The 4fσ level of SH¹⁶⁺ at R = 0.8 bohr

An electron in ℝ³ has H = −½Δ − 16/r_A − 1/r_B in atomic units, with A and B fixed 0.8 apart. In ξ = (r_A+r_B)/0.8 and η = (r_B−r_A)/0.8, 4fσ has axial angular momentum m = 0, no node in ξ and 3 nodes in η. We enclose the 4fσ eigenvalue E.

Bounds are rounded outwards (lower ones down, upper ones up). Gaps and percentages come from the printed numbers, unless stated otherwise.

At R = 0 the level is the 4f state of charge 17, at −289/32. 1sσ, 2pσ, 3dσ and 4fσ never cross, so at large R they end at −128 (n = 1 on A), −32 (n = 2 on A), −128/9 (n = 3 on A) and −8 (n = 4 on A), 4fσ with parabolic numbers n₁ = 0, n₂ = 3.

With E = −(25/8)p², 2r_Ar_B(H−E) splits into
X = −∂(ξ²−1)∂ + p²(ξ²−1) − 13.6ξ on ξ > 1 and Y = −∂(1−η²)∂ + p²(1−η²) − 12η on |η| < 1.
Let α be X's lowest eigenvalue, and β Y's fourth. Both grow with p, and they cancel at the p of 4fσ. So any p and λ with α ≥ λ ≥ −β prove E ≥ −(25/8)p², and the reverse inequalities prove the reverse.

For a lower bound take p = 1.75 and λ = −15.05, and put ν = 13.6/2p = 136/35 and x = 3.5(ξ−1). Expand in Laguerre functions, f = e^(−x/2) Σ cₖLₖ(x). X is the diagonal 7(k+1/2) − ν(ν−1) − 13.6, plus D†D with D = x d/dx + x/2 − 101/35. D†D is a sum of squares that link neighbouring k. Dropping the squares that reach k ≥ 3 can only lower X + 15.05. It leaves a diagonal tail ≥ 14.7 and this form, exact in the proof and rounded here:
−6.263c₀² + 0.7369c₁² + 7.737c₂² + (2.886c₀ + c₁)² + (1.886c₁ + 2c₂)².
Gaussian elimination, here and below on the exact form, gives the pivots 2.06 (c₀), 1.26 (c₁), 0.438 (c₂). Each negative one counts an eigenvalue under λ, and with no negative pivot, α ≥ −15.05.

On series Σ (2l+1)uₗPₗ(η) of Legendre polynomials, Y − 15.05 has the form Σ [(2l+1)(l²+l−27.05)uₗ² + 12(l+1)(uₗ−uₗ₊₁)² + 3.0625(l+1)(l+2)(uₗ−uₗ₊₂)²/(2l+3)]. Dropping the squares that reach l ≥ 7 leaves a tail ≥ 28.95 and this symmetric 7×7 band matrix:
l | diagonal | to l+1 | to l+2 | pivot
0 | −13.01 | −12 | −2.042 | −13.0
1 | −35.48 | −24 | −3.675 | −24.4
2 | −37.96 | −36 | −5.25 | −17.6
3 | −10.87 | −48 | −6.806 | 50.3
4 | 58.15 | −60 | −8.352 | 30.7
5 | 171.3 | −72 | – | 31.8
6 | 274.7 | – | – | 18.9
With 3 negative pivots, β ≥ 15.05 and E ≥ −(25/8)(1.75)² ≥ −9.58.

For an upper bound keep every square, but set the coefficients with k ≥ 3 or l ≥ 7 to zero, which can only raise α and β. At p = 1.73, λ = −15.2 and ν = 680/173, X + 15.2 gives
−6.459c₀² + 0.4607c₁² + 7.381c₂² + (2.931c₀ + c₁)² + (1.931c₁ + 2c₂)² + (0.9306c₂)²,
which is about −0.46 at (c₀, c₁, c₂) = (4, −3, 1), so α < −15.2. Y − 15.2 gives Σ [(2l+1)(l²+l−27.2)uₗ² + 12(l+1)(uₗ−uₗ₊₁)² + 2.9929(l+1)(l+2)(uₗ−uₗ₊₂)²/(2l+3)]:
l | diagonal | to l+1 | to l+2 | pivot
0 | −13.20 | −12 | −1.995 | −13.2
1 | −36.01 | −24 | −3.591 | −25.1
2 | −38.87 | −36 | −5.131 | −19.0
3 | −12.16 | −48 | −6.651 | 45.2
4 | 56.49 | −60 | −8.162 | 24.0
5 | 179.1 | −72 | – | −1.97
6 | 367.7 | – | – | 4884
With 4 negative pivots, β < 15.2 and E < −9.35.

Keeping N Laguerre and L Legendre terms, and tuning p, gives these bounds on E. The spreads are the distances between the two bounds on α, and on β, at the true p.
N | L | α spread | β spread | lower | upper | gap/(−E) | time
0 | 0 | – | – | −145 | none | – | 8 ms
2 | 5 | 1 | 2 | −11.4 | −8.4 | 32% | 9 ms
3 | 7 | 0.03 | 0.08 | −9.547 | −9.452 | 1.0% | 9 ms
4 | 9 | 4×10⁻⁶ | 0.0002 | −9.46779 | −9.46762 | 0.0018% | 7 ms
4 | 11 | 4×10⁻⁶ | 8×10⁻⁸ | −9.4676329 | −9.4676293 | 3.8×10⁻⁵% | 8 ms
5 | 11 | 5×10⁻⁸ | 8×10⁻⁸ | −9.46763093 | −9.46763081 | 1.3×10⁻⁶% | 7 ms
The first row, with no squares, solves 2p + 6.8/p − 46.24/p² = 13.6. With long cuts but one whole group of squares omitted, the bound is −42.7 without 12(1−η) (351% too low), −14.9 without D†D (57% too low) and −11.2 without p²(1−η²) (18% too low).

Uncertified, the eigenfunctions of X and Y for 4fσ have ⟨ξ⟩ = 1.905, ⟨ξ²⟩ = 4.062, ⟨η⟩ = −0.303 and ⟨η²⟩ = 0.568. So ⟨1/r_A⟩ = (5/2)(1.905 − 0.303)/(4.062 − 0.568) = 1.15, ⟨1/r_B⟩ = (5/2)(1.905 + 0.303)/(4.062 − 0.568) = 1.58. Their unrounded values give ⟨−½Δ⟩ = 10.4 and, by the virial theorem, dE/dR = −1.2.

Changing the number of ξ nodes from 0, cuts that reach a gap of 0.01% before rounding give:
level | ξ, η nodes | p | N | L | E
4fσ | 0, 3 | 1.7 | 4 | 9 | [−9.4678, −9.4676]
5fσ | 1, 3 | 1.4 | 5 | 9 | [−5.9968, −5.9966]
6fσ | 2, 3 | 1.2 | 6 | 9 | [−4.1364, −4.1362]
7fσ | 3, 3 | 0.98 | 10 | 8 | [−3.0250, −3.0247]
8fσ | 4, 3 | 0.86 | 16 | 8 | [−2.3082, −2.3080]
Written as −289/(2(n−δ)²), their midpoints have the quantum defects δ ≈ 0.093, 0.091, 0.089, 0.088 and 0.088.